Ten spin-½ bosons on Haldane's sphere at 2l = 4 with V₀ repulsion, total spin 1

N = 10 spin-½ bosons share the 5 orbitals of one Landau level on a sphere, a finite shell with l = 2. That is one flux quantum below the value 2l = (1/2) N of the bosonic integer Hall ν = 2 state. With n_m the number of pairs of angular momentum 2l − m (spin triplets for even m, singlets otherwise), and Haldane's pseudopotentials V_m as coefficients,
H = n₀.
Bound the lowest energy E with total spin S = 1.

Bounds are rounded outwards (lower ones down, upper ones up), and the certificate's constant down. Gaps come from the printed numbers.

The 5 numbers n_m ≥ 0 sum to 45, of which S(S + 1)/2 + 3N(N − 2)/8 = 31 are triplets. Spread evenly over the pair states they give 18.60, the mean energy of all 3,150 states with S = S_z = 1. The best S = 1 vector in 980 occupation states (50 ms) gives E ≤ 11.43. Gaps to the upper bound are given as shares of the 7.17 gained below that mean.

Minimizing ⟨H⟩ over mean n_m, under conditions that every state obeys, bounds E from below. The rank-k density multipole has the square G_k = 10 + 2 Σ R_k(m) n_m ≥ 0, where the 6j symbol in R_k(m) = 5(−1)^m{2 2 4−m; 2 2 k} makes it a polynomial in x = (4 − m)(5 − m)/12 − 1: R₁ = x, R₂ = (12 x² + x − 4)/7. The spin density gives G′_k = 30 + 2 (Σ_triplet − 3 Σ_singlet) R_k n_m ≥ 0.
With G₁ alone, the minimum 9.00 has n₀ = 9, n₁ = 14 and n₂ = 22, where R₁ ≈ 0.667, 0, −0.500 and G₁ = 0.
With G₁ and G₂ alone, the minimum 10.54 has n₀ = 369/35, n₁ = 14, n₂ = 118/7 and n₄ = 3.6, where R₂ ≈ 0.286, −0.571, −0.214, 1.000 and G₁ = G₂ = 0.
Each row gives the bound, and the multipole that its minimum violates most (relative to its constant term), both from unrounded n_m.
conditions | E ≥ | gap | worst multipole | time
G_k, k ≤ 1 | 9.00 | 34% | G₂ = −10 | <1 ms
G_k, k ≤ 2 | 10.54 | 12% | all ≥ 0 | <1 ms
all G_k, G′_k | 10.54 | 12% | all ≥ 0 | <1 ms

A rounded certificate for the full linear program subtracts
0.364 G₁ + 0.15 G₂ + 0.257 (triplets − 31)
from H, leaving the constant 2.8270 and pair energies ≥ 0.1710. So E ≥ 45·0.1710 + 2.8270 ≥ 10.52. The best trial state's excess of 0.91 over that sits, by unrounded values, in G₂ (88%) and n₃ (10%), with the other 2% in smaller terms. The unrounded certificate, which isn't printed, proves the stronger 10.54.

In all, 10.54 ≤ E ≤ 11.43, with the lower bound from the unrounded certificate.

The mean n_m at each optimum, and the structure factor from all the unrounded n_m (uncertified):
m | x | spread evenly | linear program | best trial
0 | 0.67 | 18.60 | 10.54 | 11.42
1 | 0 | 9.80 | 14.00 | 13.69
2 | −0.50 | 10.33 | 16.86 | 14.44
3 | −0.83 | 4.20 | 0 | 0.31
4 | −1.00 | 2.07 | 3.60 | 5.13
G_k/10 for k = 1, …, 4, linear program: 0, 0, 1.36, 2.50.
Best trial: 0.00, 0.53, 0.81, 2.63.

The same conditions, spin by spin:
S | E ≥ | E ≤
0 | 10.28 | 11.56
1 | 10.54 | 11.43
2 | 11.05 | 12.24
3 | 11.82 | 12.73
4 | 12.85 | 14.17
5 | 15.00 | 15.43
The ground state must have S = 0, 1 or 2. A Zeeman term −B S_z forces S = 5 when B > 2.58, and can't when 0 ≤ B < 1.13.